XY triangular-lattice fragment of seven spins with a mode that stretches one bond and shortens another

With Pauli matrices X, Y, Z, and no cut-off on the quanta, whose energy is the unit,
H = h + a†a + gV(a + a†), g = 0.2,
h = −0.25(X₁X₂ + Y₁Y₂ + X₂X₃ + Y₂Y₃ + X₂X₄ + Y₂Y₄ + X₂X₇ + Y₂Y₇ + X₃X₄ + Y₃Y₄ + X₄X₅ + Y₄Y₅ + X₄X₇ + Y₄Y₇ + X₅X₆ + Y₅Y₆),
V = X₁X₂ + Y₁Y₂ − X₄X₅ − Y₄Y₅.
Enclose the lowest energy E.

Bounds are rounded outwards (lower ones down, upper ones up). Gaps come from the printed numbers.

h has the lowest level −2.4769. With |A|² = A†A, dropping |a + gV|² leaves h − 0.04V² ≥ −2.605, where
V² = 4 − 2(Z₁Z₂ + Z₄Z₅) − 2(X₁X₂X₄X₅ + X₁X₂Y₄Y₅ + Y₁Y₂X₄X₅ + Y₁Y₂Y₄Y₅).
The bound ignores the commutators
C = [h, V] = 0.5i(X₁Z₂Y₃ − Y₁Z₂X₃ + X₁Z₂Y₄ − Y₁Z₂X₄ + X₁Z₂Y₇ − Y₁Z₂X₇ + X₂Z₄Y₅ − Y₂Z₄X₅ + X₃Z₄Y₅ − Y₃Z₄X₅ − X₄Z₅Y₆ + Y₄Z₅X₆ − Z₄X₅Y₇ + Z₄Y₅X₇),
D = [V, C] = X₂X₃ + Y₂Y₃ + X₂X₇ + Y₂Y₇ + X₃X₄ + Y₃Y₄ + X₄X₇ + Y₄Y₇ + X₅X₆ + Y₅Y₆ + 2(X₂X₄ + Y₂Y₄) + 2(X₁Z₂Z₄X₅ + Y₁Z₂Z₄Y₅),
C†C = 3.5 − 0.5(Z₁Z₃ + Z₁Z₄ + Z₁Z₇ − X₂X₃ − Y₂Y₃ + Z₂Z₅ − X₂X₇ − Y₂Y₇ − X₃X₄ − Y₃Y₄ + Z₃Z₅ + Z₄Z₆ − X₄X₇ − Y₄Y₇ + Z₅Z₇) + X₃X₇ + Y₃Y₇ − 0.5(X₁X₂X₄X₅ + X₁Y₂X₄Y₅ + Y₁X₂Y₄X₅ + Y₁Y₂Y₄Y₅ − X₁Z₂Z₅X₆ − Y₁Z₂Z₅Y₆ − X₂X₄X₅X₆ − X₂Y₄X₅Y₆ − Y₂X₄Y₅X₆ − Y₂Y₄Y₅Y₆ − X₃X₄X₅X₆ − X₃Y₄X₅Y₆ − Y₃X₄Y₅X₆ − Y₃Y₄Y₅Y₆ − X₄X₅X₆X₇ − X₄Y₅X₆Y₇ − Y₄X₅Y₆X₇ − Y₄Y₅Y₆Y₇) − X₁Z₂Z₄X₅ − Y₁Z₂Z₄Y₅ − 0.5(X₁Z₂Y₃X₄Z₅Y₆ − X₁Z₂Y₃Y₄Z₅X₆ − Y₁Z₂X₃X₄Z₅Y₆ + Y₁Z₂X₃Y₄Z₅X₆ − X₁Z₂X₃Z₄Y₅Y₇ − X₁Z₂Y₃Z₄Y₅X₇ − Y₁Z₂X₃Z₄X₅Y₇ − Y₁Z₂Y₃Z₄X₅X₇ + X₁Z₂X₄Z₅Y₆Y₇ − X₁Z₂Y₄Z₅X₆Y₇ − Y₁Z₂X₄Z₅Y₆X₇ + Y₁Z₂Y₄Z₅X₆X₇) − X₁Z₂Y₃Z₄X₅Y₇ − Y₁Z₂X₃Z₄Y₅X₇.

Eigenstates have ⟨[H, Va]⟩ = ⟨(C − V)a − gV²⟩ = 0. Adding cg times this and its adjoint turns the square into |a + g(1 − c)V − gcC|², and leaves h − g²[(1 + c²)V² − c(1 − c)D + c²C†C]. Its lowest level, a lower bound on E for any c, is at least −2.577 at c = 0.1, −2.569 at 0.15, −2.566 at 0.2, −2.567 at 0.25 and −2.572 at 0.3 (near the best of eleven values tried, 60 ms in all). For c = 0.2 the operator is
h − 0.0416V² + 0.0064D − 0.0016C†C.

The adiabatic bound works with the coordinate q = (a + a†)/2 instead. The zero-point energy of an oscillator of frequency κ gives a†a ≥ (1 − κ²)q² − (1 − κ)/2, and what is left can be minimized at each q. The lowest level of h + 0.4qV is concave in q, so it lies above its chords, and its slope is at most 1.6 in size. At q = −1, −0.8, …, 1 it is at least −2.985, −2.823, −2.691, −2.59, −2.52, −2.477, −2.461, −2.475, −2.532, −2.656, −2.835. With κ = 0.65 the worst piece is −2.45 + 0.35q + 0.5775q² − 0.175, at q ≈ −0.303, so E ≥ −2.679. A finer and wider grid gives −2.659 at κ = 0.7, and a coherent state at q = −0.1 gives E ≤ −2.484.

Ritz gives −2.5281 with 1 quantum, −2.53482 with 2 and −2.5357539 with 4. From below, E ≥ x if every 128×128 pivot Fₙ = h + n − x − (n + 1)g²VFₙ₊₁⁻¹V is positive, where a completed square shows Fₙ ≥ n/2 for large n. With that and Ritz at 15 quanta, E is in [−2.5357624, −2.5357623] (0.3 s). Relative to the shift from h's level (≈ 0.0589) the gaps are 118% (square), 51% (commutator) and 209% (adiabatic).

uncertified means | h | V² | D | C†C
lowest level at c = 0 | −2.46 | 3.70 | 9.13 | 8.45
at c = 0.2 | −2.46 | 3.68 | 9.08 | 8.46
Ritz state, with ⟨a†a⟩ ≈ 0.045 | −2.43 | 3.47 | 8.83 | 8.80

As g varies, with the lower bounds on the left:
g | square | commutator (c) | adiabatic (κ) | E | coherent state
0.05 | −2.484 | −2.482 (0.2) | −2.501 (0.97) | [−2.480, −2.479] | −2.477
0.1 | −2.506 | −2.497 (0.2) | −2.536 (0.92) | [−2.490, −2.489] | −2.478
0.15 | −2.544 | −2.523 (0.2) | −2.589 (0.85) | [−2.508, −2.507] | −2.480
0.2 | −2.605 | −2.566 (0.2) | −2.659 (0.7) | [−2.536, −2.535] | −2.484
0.3 | −2.844 | −2.762 (0.2) | −2.940 (0.35) | [−2.676, −2.675] | −2.540
0.4 | −3.445 | −3.355 (0.15) | −3.654 (0.15) | [−3.242, −3.241] | −3.184